Quantum free energy of scalar vibrations on a three-dimensional net with coordination 4 and 6 at T = 1/2

The infinite net has sites A, B and C in each cell (r₁,r₂,r₃). The bonds are A–B, A–B(0,−1,0), A–C(1,0,0), A–C(1,−1,−1), B–B(0,0,1), B–C, B–C(0,1,0), C–C(0,0,1) and their translates, where a bare letter means cell 0. Each site has one displacement u, with mass 4 on A and 1 on B, C and a pinning energy (1/2)u². Bonds have energy ½κ(u − u′)², with κ = 1 on every bond. With ħ and Boltzmann's constant 1, bound W, the excess of the quantum over the classical free energy per mode.

Bounds are rounded outwards (lower ones down, upper ones up), and the gaps between them come from the printed numbers.

W is the mean of g = T ln(sinh y/y), y = √x, over the eigenvalues x = ω² of D, the matrix of force constants with each row divided by the mass of its site. As a sum of T ln(1 + x/ν²) over Matsubara frequencies ν, g(x) has derivatives of alternating sign. The absolute entries of D map the site weights (1, 4, 4) to (21/4, 46, 46), at most 23/2 times as much, so x ≤ 23/2, and pinning gives x ≥ 1/4.

Site A has four springs to mass 1, so Dᵢᵢ = 5/4 and (D²)ᵢᵢ = (5/4)² + 4×1/4 = 41/16.
Each of the two sites B and C has two springs to mass 4 and four springs to mass 1, so Dᵢᵢ = 7 and (D²)ᵢᵢ = 7² + 2×1/4 + 4×1 = 107/2.

For k = 0, 1, …, the moments mₖ = ⟨xᵏ⟩ begin 1, 61/12, 1753/48, 56365/192, 1916465/768, 67795141/3072. The means of (23/2 − x)xᵏ begin 77/12, 351/16, 8091/64, 676325/768, 20362249/3072, 214751679/4096. Those of (x − 1/4)xᵏ begin 29/6, 141/4, 4551/16, 465025/192, 16469669/768, 200543859/1024, and with both factors 61/3, 1935/16, 163013/192, 4921481/768.

A Gauss, Radau or Lobatto rule replaces the spectrum by a few weighted nodes with the same moments up to order K, fixing none, one or both ends of x's range as nodes. The others are the roots of a polynomial that is orthogonal under the weight which vanishes at those ends. The rule integrates a Hermite interpolant of g, whose remainder has one sign, so rules with a node at 1/4 give lower bounds and the others upper bounds.
K = 1: Lobatto gives (77/135) g(1/4) + (58/135) g(23/2) ≈ 0.0118 + 0.3170, so W ≥ 0.328.
   Gauss gives g(61/12), so W ≤ 0.369.
K = 2: Radau gives (769/2451) g(1/4) + 0.68625 g(423/58) ≈ 0.00648 + 0.34636, so W ≥ 0.3528.
   Radau gives 0.79403 g(1053/308) + 0.20597 g(23/2) ≈ 0.2049 + 0.1520, so W ≤ 0.3569.
K = 3: Lobatto gives 0.2532 g(1/4) + 0.64274 g(5805/976) + 0.1041 g(23/2) ≈ 0.00523 + 0.27204 + 0.07681, so W ≥ 0.35408.
   Gauss, from the roots of 3076x² − 31081x + 45657, gives 0.495234 g(1.78392) + 0.504766 g(8.32044) ≈ 0.069681 + 0.284911, so W ≤ 0.35460.
K = 4: Radau, from the roots of 152316x² − 1935287x + 5150583, gives 0.18724 g(1/4) + 0.43117 g(3.7948) + 0.381588 g(8.91096) ≈ 0.003869 + 0.122351 + 0.228147, so W ≥ 0.354367.
   Radau, from the roots of 760212x² − 6629389x + 7686981, gives 0.416944 g(1.37695) + 0.52831 g(7.3435) + 0.054746 g(23/2) ≈ 0.045821 + 0.268222 + 0.040395, so W ≤ 0.354438.
K = 5: Lobatto, from the roots of x² − 10.47164x + 20.52730, gives 0.14055 g(1/4) + 0.35294 g(2.6116) + 0.466595 g(7.86004) + 0.039913 g(23/2) ≈ 0.002904 + 0.071054 + 0.250994 + 0.029450, so W ≥ 0.354402.
   Gauss, from the roots of 10506976x³ − 178915124x² + 821029759x − 723947383, gives 0.365318 g(1.15088) + 0.423096 g(6.16271) + 0.211586 g(9.71463) ≈ 0.033783 + 0.184697 + 0.135934, so W ≤ 0.354414.

Gaps are relative to the last row's midpoint, W ≈ 0.354.
K | W ≥ | W ≤ | gap/W
6 | 0.3544101 | 0.3544113 | 0.00034%
7 | 0.35441077 | 0.35441095 | 5.1×10⁻⁵%
These rules and 16 exact moments took 0.08 s. The Wigner–Kirkwood series begins with about 0.42361 − 0.10145 + 0.051776 − 0.033008 ≈ 0.3409. At K = 6, knowing only x ≤ 23 gives W ≤ 0.3544120, and having no ceiling W ≤ 0.3544132, which multiply the gap by 1.6 and 2.6. A floor of 0 in place of 1/4 gives W ≥ 0.3544100, which multiplies it by 1.08.

Doubling the mass of every C changes the moments to 1, 47/12, 367/16, 30881/192, 944993/768, …, and K = 7 then gives 0.28104330 ≤ W′ ≤ 0.28104344. The reduced isotopic partition-function ratio r per C has ln r = 3(W − W′)/T, so 0.4402039 ≤ ln r ≤ 0.4402059, where Bigeleisen and Mayer's first-order formula gives 0.583.